Moment hierarchy for the mixed-spin (1/2, 1) Heisenberg model on the triangle-decorated simple cubic lattice, J = (0.5, 1)

Spins 1/2 (A sites) and 1 (B sites) sit on the infinite simple cubic lattice with an extra site joined to both ends of every bond. Its 3D cell has four sites (A, B1 to B3), and A(1,0,0) is A shifted by (1,0,0) cells. Each cell's nine bonds form two symmetry classes:
class 1, J₁ = 0.5: A–A(1,0,0), A–A(0,1,0), A–A(0,0,1) (original bonds, making a connected net)
class 2, J₂ = 1: A–B1, A–B1(0,1,0), A–B2, A–B2(0,0,1), A–B3, A–B3(−1,0,0) (making a connected net)
H = Σ J Sᵢ·Sⱼ counts each bond once, with ħ = 1. Bound the ground-state energy per site, e.

Bounds and proved ranges are rounded outwards (lower ends down, upper ends up). Gaps and percentages come from the printed numbers.

Let c₁, c₂ be the means of ⟨S·S⟩ over each class. Then e = 0.375 c₁ + 1.5 c₂. Squares give a first bound. Their four-spin terms cancel by S×S = iS, and an unbonded pair is given its extreme S·S.
Let S be A's spin, and L₁ the sum over A(1,0,0), A(−1,0,0), A(0,1,0), A(0,−1,0), A(0,0,1), A(0,0,−1) and L₂ the sum over B1, B1(0,1,0), B2, B2(0,0,1), B3, B3(−1,0,0). For U = −7.44 S − 0.12 L₁ − 0.5 L₂ + iS×(0.24 L₁ + L₂) and V = 3.72 + S·(0.24 L₁ + L₂),
  0 ≤ U†·U + V² = 55.3536 + 7.0272 S·L₁ + 27.76 S·L₂ + 0.0576 L₁² + 0.48 L₁·L₂ + L₂².
On average S·L₁ = 6c₁, S·L₂ = 6c₂, L₁² ≤ 12, L₁·L₂ ≤ 15 + 6c₂ and L₂² ≤ 42, so 42.1632 c₁ + 169.44 c₂ ≥ −105.2448.
Multiplying by 0.008853 gives e ≥ −0.93174 + R, with the remainder R = 0.00173 c₁ − 0.00006 c₂ (rounded away from zero). Since c₁ ≥ −3/4 and c₂ ≤ 1/2, R ≥ −0.00133. So e ≥ −0.9331.

Any state bounds e from above. These repeat a unit along the given cell vectors, perhaps with commuting or disjoint gates on top, so that interval arithmetic can evaluate them on the infinite lattice.
optimized unit | repeated by | e ≤
four unentangled spins | (1,0,0) (0,1,0) (0,0,1) | −0.6562
four spins with 9 commuting gates exp(−iθSᶻSᶻ), one a bond, in local axes | (1,0,0) (0,1,0) (0,0,1) | −0.7935
one 8-site cluster | (1,1,0) (1,0,1) (0,1,1) | −0.7445
one 8-site cluster joined by two 3-site gates | (1,0,0) (0,1,0) (0,0,2) | −0.7868

The matrix ⟨P†Q⟩ over any list of operators is positive semidefinite in every state. A ground state averaged over symmetries keeps its energy, so entries can be equated under translations and 48 point operations, and many vanish or coincide by spin symmetries and time reversal. Optimizing over the remaining entries, or moments, is a semidefinite program, whose dual certificate is verified in interval arithmetic. Lists are centred on A and B1, with 1 included, and reach is the sum of an operator's sites' distances from the centre, in bonds. For example, with A, A(1,0,0), B1 as sites 0 to 2, the matrix's real part, summed over components, includes
P \ Q | S₀ | S₁ | S₂ | iS₀×S₁ | iS₀×S₂
S₀ | 3/4 | c₁ | c₂ | −c₁ | −c₂
S₁ | c₁ | 3/4 | ⟨S₁·S₂⟩ | c₁ | 0
S₂ | c₂ | ⟨S₁·S₂⟩ | 2 | 0 | c₂
iS₀×S₁ | −c₁ | c₁ | 0 | 3/8 − (1/2)c₁ | (1/2)⟨S₁·S₂⟩
iS₀×S₂ | −c₂ | 0 | c₂ | (1/2)⟨S₁·S₂⟩ | 1 − (1/2)c₂

rung | operators added (how many at each centre) | moments | e ≥ | relative gap to −0.7935 | uncertified c₁, c₂ | seconds
1 | Sᵢ to reach 1 (13+3) | 8 | −1.5559 | 96% | 0.75, −1.22 | <0.1
2 | Sᵢ to reach 2 (61+23) | 40 | −1.5559 | 96% | 0.75, −1.22 | <0.1
3 | Sᵢ·Sⱼ on bonds to reach 4 (108+37) | 140 | −1.0389 | 31% | 0.20, −0.74 | 0.2
4 | Sᵢ×Sⱼ on bonds to reach 4 (108+37) | 337 | −0.8905 | 12% | 0.19, −0.64 | 0.6
5 | rank-2 SᵢSⱼ on bonds to reach 4 (108+37) | 337 | −0.8905 | 12% | 0.19, −0.64 | 0.8
6 | products of spins two steps apart to reach 2 (324+60) | 1290 | −0.7998 | 0.79% | 0.17, −0.58 | 5
7 | products of spins two steps apart to reach 3 (576+120) | 2375 | −0.7998 | 0.79% | 0.17, −0.58 | 16
Rank 2 is the symmetric traceless part of the tensor product, and pairs two steps apart get all three products. The levels of a six-arm star require 6c₂ ≥ −3.5, but rungs 1, 2, 3, 4 and 5 have −7.32, −7.32, −4.44, −3.84 and −3.84. Rung 6 has −3.48.

Starting from rung 6's −0.7998, each group of operators is either dropped or extended by one shell, and the extensions' gains were used to choose rung 7:
operators | e ≥ if dropped | next reach (how many) | moments | e ≥ if extended
Sᵢ | −0.8612 | 3 (177+95) | 1358 | −0.7998
Sᵢ·Sⱼ on bonds | −0.8013 | 5 (264+129) | 1773 | −0.7998
Sᵢ×Sⱼ on bonds | −0.8015 | 5 (264+129) | 2234 | −0.7998
rank-2 SᵢSⱼ on bonds | −0.7999 | 5 (264+129) | 2717 | −0.7998
products of spins two steps apart | −0.8905 | 3 (576+120) | 2375 | −0.7998
Dropping products of spins two steps apart costs most, 0.0907 or 1440% of that rung's gap. Adding Sᵢ·Sⱼ on bonds gained 0.517 at first, but only 0.0015 of that is lost by dropping them now.

Rung 6 raises the −0.9331 worked out above to −0.7998, with a separate certificate that isn't printed. So −0.7998 ≤ e ≤ −0.7935, which is 0.1373 to 0.1436 below the unentangled state's −0.6562. Minimizing and maximizing a mean under rung 6 and e ≤ −0.7935 bounds it too.
symmetry-averaged mean | rung 7, uncertified | best trial state | proved range
c₁ | 0.170 | 0.181 | 0.129 to 0.202
c₂ | −0.576 | −0.574 | −0.580 to −0.561
S·S on A–B1(1,0,0) (2 steps) | −0.388 | not run | −0.434 to −0.320
S·S on A–A(1,1,0) (2 steps) | 0.161 | not run | 0.099 to 0.203
S·S on A–B1(1,0,1) (3 steps) | −0.391 | not run | −0.484 to −0.182
S·S on A–A(1,1,1) (3 steps) | 0.163 | not run | ≥ 0.010

At other values of J₁, rung 6 and a state with commuting gates, its repeating unit and angles chosen afresh for each row, give these bounds, beside the rung's uncertified means:
J₁ | e ≥ | e ≤ | relative gap | c₁ | c₂ | S·S on A–B1(1,0,0)
−0.1 | −0.8840 | −0.8797 | 0.49% | 0.20 | −0.58 | −0.43
0.1 | −0.8545 | −0.8500 | 0.53% | 0.19 | −0.58 | −0.42
0.3 | −0.8263 | −0.8212 | 0.62% | 0.18 | −0.58 | −0.40
0.7 | −0.7756 | −0.7669 | 1.1% | 0.15 | −0.57 | −0.37
0.9 | −0.7546 | −0.7417 | 1.7% | 0.13 | −0.56 | −0.34
1.3 | −0.7298 | −0.6955 | 4.9% | 0.03 | −0.50 | −0.24